Is there a bond in the 2pσ state of an electron and the charges 1.2 and 0.8?

An electron in ℝ³ has H = −½Δ − 1.2/r_A − 0.8/r_B in atomic units, with A and B fixed R apart. In ξ = (r_A+r_B)/R and η = (r_B−r_A)/R, the level that becomes 2p in the united atom, 2pσ, has axial angular momentum m = 0, no node in ξ and one node in η. With its energy E(R), does W = E + 0.96/R have a well, or dip under its limit at infinite R?

Bounds are rounded outwards (lower ones down, upper ones up), with the well's depth rounded down and distances after "good to" up. The percentage comes from the printed numbers.

1sσ and 2pσ never cross, so at large R they end at −18/25 (n = 1 on A) and −8/25 (n = 1 on B), 2pσ with parabolic numbers n₁ = 0, n₂ = 0. There W ≈ −8/25 − 6/(25R) (uncertified), which attracts at long range through the charges 1.2 and −0.2 of the fragments.

With E = −2p²/R², 2r_Ar_B(H−E) is the sum of X = −∂(ξ²−1)∂ + p²(ξ²−1) − 2Rξ on ξ > 1 and Y = −∂(1−η²)∂ + p²(1−η²) − 0.4Rη on |η| < 1. X's lowest eigenvalue α and Y's second β grow with p and cancel at the level, so 2pσ lies above a trial energy exactly when α + β > 0 there. On Laguerre and Legendre series, X and Y are diagonal plus a sum of squares. Dropping the squares beyond a cut gives exact floors under α and β, and zeroing the coefficients beyond it gives ceilings.
An uncertified scan of the curve suggests three distances, and their energies the trial value W = −0.37, where p² = 0.48R + 0.185R²:
R = 4, p² ≈ 4.8800: α ≥ −4.464 and β ≥ 4.477, so α + β ≥ 0.013.
R = 5, p² ≈ 7.0250: α ≤ −5.657 and β ≤ 5.644, so α + β ≤ −0.013.
R = 6, p² ≈ 9.5400: α ≥ −6.84 and β ≥ 6.91, so α + β ≥ 0.07.
So W is under −0.37 at 5 but above it at 4 and 6, and has a minimum between. Shorter cuts at N Laguerre and L Legendre terms show how many that takes:
N | L | W(4) ≥ | W(5) ≤ | W(6) ≥ | well? | time
2 | 3 | −0.5137 | −0.3569 | −0.6960 | undecided | 6 ms
2 | 5 | −0.3705 | −0.3710 | −0.3713 | undecided | 5 ms
2 | 7 | −0.3685 | −0.3711 | −0.3650 | yes | 5 ms

Closer triples narrow it. W(4.6) is at least 0.00036 under W(4.4) and 0.00021 under W(4.8). W(4.62) is at least 1.4×10⁻⁶ under W(4.6) and 4.1×10⁻⁶ under W(4.64). W(4.614) is at least 5.5×10⁻⁸ under W(4.612) and 1.3×10⁻⁹ under W(4.616). So a minimum lies within 0.002 of 4.614, where W ≤ −0.372.

Here are more enclosures along 2pσ. The kinetic energy T, and W's slope, which the virial theorem gives as −(W+T)/R from unrounded values, are uncertified.
R | E | W + 8/25 | T | slope
2.8 | [−0.6528, −0.6527] | [0.0100, 0.0102] | 0.602 | −0.10
3.7 | [−0.6220, −0.6219] | [−0.0426, −0.0424] | 0.459 | −0.026
4.6 | [−0.5808, −0.5807] | [−0.0522, −0.0520] | 0.373 | −0.0002
5.8 | [−0.5319, −0.5318] | [−0.0464, −0.0462] | 0.325 | 0.0071
7.4 | [−0.4854, −0.4853] | [−0.0357, −0.0355] | 0.313 | 0.0058
12 | [−0.4205, −0.4204] | [−0.0205, −0.0204] | 0.319 | 0.0018
15 | [−0.4002, −0.4001] | [−0.0162, −0.0161] | 0.319 | 0.0011

To cover the gaps between these points, note that the product RE falls as R grows, with slope −T. So a floor under E at R keeps W ≥ −0.42 inwards as far as (RE + 0.96)/(−0.42):
E(15) ≥ −0.401 gives RW ≥ −5.055, good to 12.1.
E(12.1) ≥ −0.42 gives RW ≥ −4.122, good to 9.9.
E(9.9) ≥ −0.443 gives RW ≥ −3.4257, good to 8.2.
E(8.2) ≥ −0.469 gives RW ≥ −2.8858, good to 6.9.
E(6.9) ≥ −0.498 gives RW ≥ −2.4762, good to 5.9.
E(5.9) ≥ −0.529 gives RW ≥ −2.1611, good to 5.15.
E(5.15) ≥ −0.557 gives RW ≥ −1.90855, good to 4.55.
E(4.55) ≥ −0.584 gives RW ≥ −1.6972, good to 4.05.
E(4.05) ≥ −0.607 gives RW ≥ −1.49835, good to 3.57.
E(3.57) ≥ −0.628 gives RW ≥ −1.28196, good to 3.06.
E(3.06) ≥ −0.647 gives RW ≥ −1.01982, good to 2.43.
E(2.43) ≥ −0.656 gives RW ≥ −0.63408, good to 1.51.
E(1.51) ≥ −0.613 gives RW ≥ 0.03437, good to 0.
That is 13 steps. W ≥ −0.38 takes 37 steps (0.1 s). W ≥ −0.3735 takes 87 steps (0.4 s).

So the least W for R ≤ 15 is in [−0.3735, −0.372], a gap of 2.9% of the depth 0.0520 that comes next. 2pσ is bound by at least 0.0520 hartree (1.4 eV) against −8/25. Multiplying both charges by t, at R/t, multiplies E by t² and the repulsion by t³, so it stays bound for t < 1 + 0.0520×4.614/0.96, which is at least 1.24.